Cutting heptaphene into fragments: lower bounds in the Hubbard model

The molecule is C₃₀H₁₈, with the SMILES c1ccc2cc3cc4c(ccc5cc6cc7ccccc7cc6cc54)cc3cc2c1. Its 30 carbons, numbered in that order, have one π orbital each, and the 36 bonds are 1–2–…–25, 26–27–28–29–30, 1–30, 4–29, 6–27, 8–25, 9–26, 12–25, 14–23 and 16–21. The Hamiltonian is H = −t Σ hᵢⱼ + U Σ nᵢ↑nᵢ↓, where hᵢⱼ = Σσ (c†ᵢσ cⱼσ + h.c.) hops along a bond. Here t = 1 and U = 12, so energies are in units of t.

We bound E₀, the lowest energy of this finite lattice model with 30 π electrons, using interacting pieces of at most six atoms.

Bounds are rounded outwards (lower ones down, upper ones up). Gaps and percentages come from the printed numbers.

From above, the best determinant found, which breaks spin symmetry with |n↑ − n↓| up to 0.97, gives −5.938 and a matrix-product state of bond dimension 300 gives E₀ ≤ −7.674, with a hopping energy of −15.0. For a lower bound, put xᵢ = nᵢ − 1 and qᵢ = xᵢ²/2. Since Σxᵢ = 0, the on-site terms equal 12Σqᵢ. If H is cut into pieces, E₀ is at least the sum of their lowest eigenvalues, each taken over all electron numbers N and spins S (Anderson's bound).

Start with the bonds. Each term is shared equally among those of the 36 pieces that contain it. Like pieces share a row.

piece | how many | N, S | energy ≥
−h₁₂ + 6(q₁ + q₂) | 7 | 2, 0 | −0.6056
−h₃₄ + 6q₃ + 4q₄ | 22 | 2, 0 | −0.7016
−h₄,₂₉ + 4(q₄ + q₂₉) | 7 | 2, 0 | −0.8285

So E₀ ≥ −7×0.6056 − 22×0.7016 − 7×0.8285 = −25.4739. The pieces' ground states disagree: ⟨q₄⟩ is 0.055 in {3, 4} but 0.073 in {4, 29} (the symmetry-averaged trial state has 0.024). Moving a little of a term to the piece where it contributes the higher energy raises the sum.

The next table tunes the shares, then adds a free-electron piece that spans the whole graph (its minimum is −Σ|one-electron levels|), and then lets overlapping pieces trade terms Sᵢ·Sⱼ, xᵢxⱼ and longer hops that cancel in the sum.

pieces | how many | atoms in each | equal | tuned | free piece | trades | gap/hopping energy | seconds
bonds | 36 | 2 | −25.48 | −25.26 | −24.82 | −24.82 | 114% | 4.2
stars (an atom and its neighbours) | 30 | 3–4 | −13.55 | −9.72 | −9.72 | −9.64 | 13% | 9.1
connected triples | 54 | 3 | −15.31 | −12.05 | −12.05 | −12.03 | 29% | 13
hexagons | 7 | 6 | −10.56 | −10.47 | −10.47 | −10.46 | 19% | 10
connected sets of four | 91 | 4 | −14.40 | −9.44 | −9.44 | −9.01 | 8.9% | 120
bonds with all their neighbours | 36 | 4–6 | −12.57 | −8.77 | −8.77 | −8.52 | 5.6% | 78

For the bonds with all their neighbours, the three steps remove 78%, 0% and 5% of the equal shares' gap. The stars end above the hexagons, although the latter have up to six atoms.

Here is a whole certificate on the stars, with the shares from the column “tuned” rounded. Copies are images under the twofold symmetry of H. A piece's slack is its mean in the symmetry-averaged trial state less its bound.

piece | copies | N, S | energy ≥ | slack
−0.5h₁₂ − 0.55h₂₃ − 0.1q₁ + 10.9q₂ + 1.7q₃ | 2 | 2, 0 or 4, 0 | −0.297 | 0.050
−0.5h₁₂ − 0.55h₁,₃₀ + 10.9q₁ − 0.1q₂ + 1.7q₃₀ | 2 | 2, 0 or 4, 0 | −0.297 | 0.050
−0.45h₁,₃₀ − 0.4h₂₉,₃₀ + 1.2q₁ − 0.05q₂₉ + 8.65q₃₀ | 2 | 3, 1/2 | −0.246 | 0.046
−0.45h₂₃ − 0.4h₃₄ + 1.2q₂ + 8.65q₃ − 0.05q₄ | 2 | 3, 1/2 | −0.246 | 0.046
−0.6h₃₄ − 0.65h₄₅ − 0.5h₄,₂₉ + 1.65q₃ + 11.7q₄ + 2.1q₅ − 0.1q₂₉ | 2 | 3, 1/2 or 5, 1/2 | −0.461 | 0.107
−0.35(h₄₅ + h₅₆) + 0.45q₄ + 7.85q₅ + 0.15q₆ | 2 | 3, 1/2 | −0.195 | 0.049
−0.5h₄,₂₉ − 0.65h₂₈,₂₉ − 0.6h₂₉,₃₀ − 0.1q₄ + 2.1q₂₈ + 11.6q₂₉ + 1.65q₃₀ | 2 | 3, 1/2 or 5, 1/2 | −0.464 | 0.108
−0.65(h₅₆ + h₆₇) − 0.5h₆,₂₇ + 2.05q₅ + 11.9q₆ + 1.95q₇ − 0.1q₂₇ | 2 | 3, 1/2 or 5, 1/2 | −0.477 | 0.111
−0.35(h₆₇ + h₇₈) + 0.05q₆ + 7.85q₇ + 0.6q₈ | 2 | 3, 1/2 | −0.194 | 0.048
−0.5h₆,₂₇ − 0.65(h₂₆,₂₇ + h₂₇,₂₈) − 0.1q₆ + 2q₂₆ + 11.8q₂₇ + 2.05q₂₈ | 2 | 3, 1/2 or 5, 1/2 | −0.479 | 0.110
−0.65h₇₈ − 0.5(h₈₉ + h₈,₂₅) + 2.2q₇ + 11.1q₈ + 0.25q₉ + 0.4q₂₅ | 2 | 4, 1 | −0.442 | 0.106
−0.5h₈₉ − 0.6h₉,₁₀ − 0.65h₉,₂₆ − 0.1q₈ + 11.45q₉ + 1.35q₁₀ + 2.2q₂₆ | 2 | 3, 1/2 or 5, 1/2 | −0.473 | 0.112
−0.4h₉,₁₀ − 0.5h₁₀,₁₁ − 0.05q₉ + 9.2q₁₀ + 1.45q₁₁ | 2 | 3, 1/2 | −0.257 | 0.043
−0.35(h₉,₂₆ + h₂₆,₂₇) + 0.35q₉ + 7.8q₂₆ + 0.25q₂₇ | 2 | 3, 1/2 | −0.196 | 0.049
−0.35(h₁₄,₁₅ + h₁₅,₁₆) + 0.05q₁₄ + 7.85q₁₅ + 0.55q₁₆ | 2 | 3, 1/2 | −0.195 | 0.049

So E₀ ≥ −2×0.297 − 2×0.297 − 2×0.246 − 2×0.246 − 2×0.461 − 2×0.195 − 2×0.464 − 2×0.477 − 2×0.194 − 2×0.479 − 2×0.442 − 2×0.473 − 2×0.257 − 2×0.196 − 2×0.195 = −9.838. The slacks of all copies add up to 2.168, which is this certificate's gap up to rounding, and 10% of that lies in the piece on {8, 9, 10, 26} and its image. The best entry in the table of all the cuts gives −8.52 ≤ E₀ ≤ −7.674.